An organic radical with 12 nuclei, in a field

An electron spin 1/2 has H = 200 Sᶻ + Σ A S·I (model values, MHz) with 4 × ¹H (I = 1/2, A = 40), 4 × ¹H (I = 1/2, A = 3) and 4 × ¹H (I = 1/2, A = −4). Bound the lowest energy E at M = Sᶻ + Σ Iᶻ = −7/2, −1/2 and 7/2.

Bounds are rounded outwards (lower ones down, upper ones up), and the pieces' minima and the coefficients in Hψ/ψ are rounded down. Gains and percentages come from the printed bounds.

A star of bonds has no sign problem, so by Perron–Frobenius each group's total spin K is maximal in the lowest state, K = (2, 2, 2). Give each a piece A S·K + βSᶻ − μm, with m = Sᶻ + Kᶻ. These sum to H − μM if Σβ = 200 + 2μ, and then E ≥ μM + the sum of their minima. Their lower Breit–Rabi levels are −A/4 − μm − ½√(A²(K+½)² + 2Aβm + β²), or AK/2 ± β/2 − μm in the stretched states m = ±(K+½). With μ = 0, β = (186, 14, 0) gives E ≥ −139.341 − 10.475 − 4.000 = −153.816 at every M.

Barta's bound is E ≥ min Hψ/ψ for any ψ > 0, with the off-diagonal elements made negative. View a group as 2K qubits with n up, and take ψ = Π zⁿ. To the diagonal energy, flip-flops add −Σ|A|z(2K − n)/2 with the electron up, and −Σ|A|n/(2z) with it down.

M = −7/2. The basis state Sᶻ = −1/2, Kᶻ = (1, −2, −2) gives E ≤ −(200 + 40×1 − 3×2 + 4×2)/2 = −121. With μ = −18 the minima are:
  A = 40, β = 200, at m = −1/2: −10 − 9 − ½√(100² − 8000 + 200²) ≥ −121.470
  A = 3, β = −11, at m = −5/2 (stretched): 3 + 5.5 − 45 ≥ −36.500
  A = −4, β = −25, at m = −5/2 (stretched): −4 + 12.5 − 45 ≥ −36.500
So E ≥ −121.470 − 36.500 − 36.500 + 63 = −131.47. With z = (2.5, 0.057, 0.067), Hψ/ψ is at least:
  electron up, Σn = 2: −139.878 + 70n₁ + 1.585n₂ − 1.866n₃, least at (0, 0, 2): −143.61
  electron down, Σn = 3: −61 − 28n₁ − 27.816n₂ − 27.851n₃, least at (3, 0, 0): −145
So E ≥ −145 by Barta. Diagonalizing 16 states certifies [−131.3848, −131.3847], with ⟨Kᶻ⟩ ≈ (0.95, −2.00, −2.00).

M = −1/2. The basis state Sᶻ = −1/2, Kᶻ = (2, 0, −2) gives E ≤ −(200 + 40×2 + 4×2)/2 = −144. With μ = −1.6 the minima are:
  A = 40, β = 179, at m = 3/2: −10 + 2.4 − ½√(100² + 21480 + 179²) ≥ −133.617
  A = 3, β = 22.8, at m = −1/2: −0.75 − 0.8 − ½√(7.5² − 68.4 + 22.8²) ≥ −12.816
  A = −4, β = −5, at m = −5/2 (stretched): −4 + 2.5 − 4 ≥ −5.500
So E ≥ −133.617 − 12.816 − 5.500 + 0.8 = −151.133. With z = (2.7, 2.2, 1), Hψ/ψ is at least:
  electron up, Σn = 5: −176.2 + 74n₁ + 4.8n₂, least at (0, 1, 4): −171.4
  electron down, Σn = 6: −61 − 27.408n₁ − 2.182n₂, least at (4, 2, 0): −174.996
So E ≥ −174.996 by Barta. Diagonalizing 37 states certifies [−149.9267, −149.9266], with ⟨Kᶻ⟩ ≈ (1.98, 0.001, −2.00).

M = 7/2. The basis state Sᶻ = −1/2, Kᶻ = (2, 2, 0) gives E ≤ −(200 + 40×2 + 3×2)/2 = −143. With μ = 1.9 the minima are:
  A = 40, β = 163, at m = 3/2: −10 − 2.85 − ½√(100² + 19560 + 163²) ≥ −131.308
  A = 3, β = 12, at m = 3/2: −0.75 − 2.85 − ½√(7.5² + 108 + 12²) ≥ −12.379
  A = −4, β = 28.8, at m = 1/2: 1 − 0.95 − ½√(10² − 115.2 + 28.8²) ≥ −14.218
So E ≥ −131.308 − 12.379 − 14.218 + 6.65 = −151.255. With z = (4, 66, 51), Hψ/ψ is at least:
  electron up, Σn = 9: −1063 + 100n₁ + 100.5n₂ + 100n₃, least at (4, 1, 4): −162.5
  electron down, Σn = 10: −61 − 25n₁ − 1.523n₂ + 1.96n₃, least at (4, 4, 2): −163.172
So E ≥ −163.172 by Barta. Diagonalizing 16 states certifies [−149.0242, −149.0241], with ⟨Kᶻ⟩ ≈ (1.98, 2.00, 0.002).

Each bound's distance from the upper end of E's enclosure, relative to that end's gain below the basis state. The last two bounds optimize a log ψ that is quadratic in the n's:
M | gain | pieces | Barta | quadratic, lower | quadratic, upper
−7/2 | 10.3847 | 0.82% | 131% | −131.3848 (<0.01%) | −131.3847 (<0.01%)
−1/2 | 5.9266 | 20% | 423% | −150.31 (6.5%) | −149.9264 (<0.01%)
7/2 | 6.0241 | 37% | 235% | −149.28 (4.2%) | −149.0241 (<0.01%)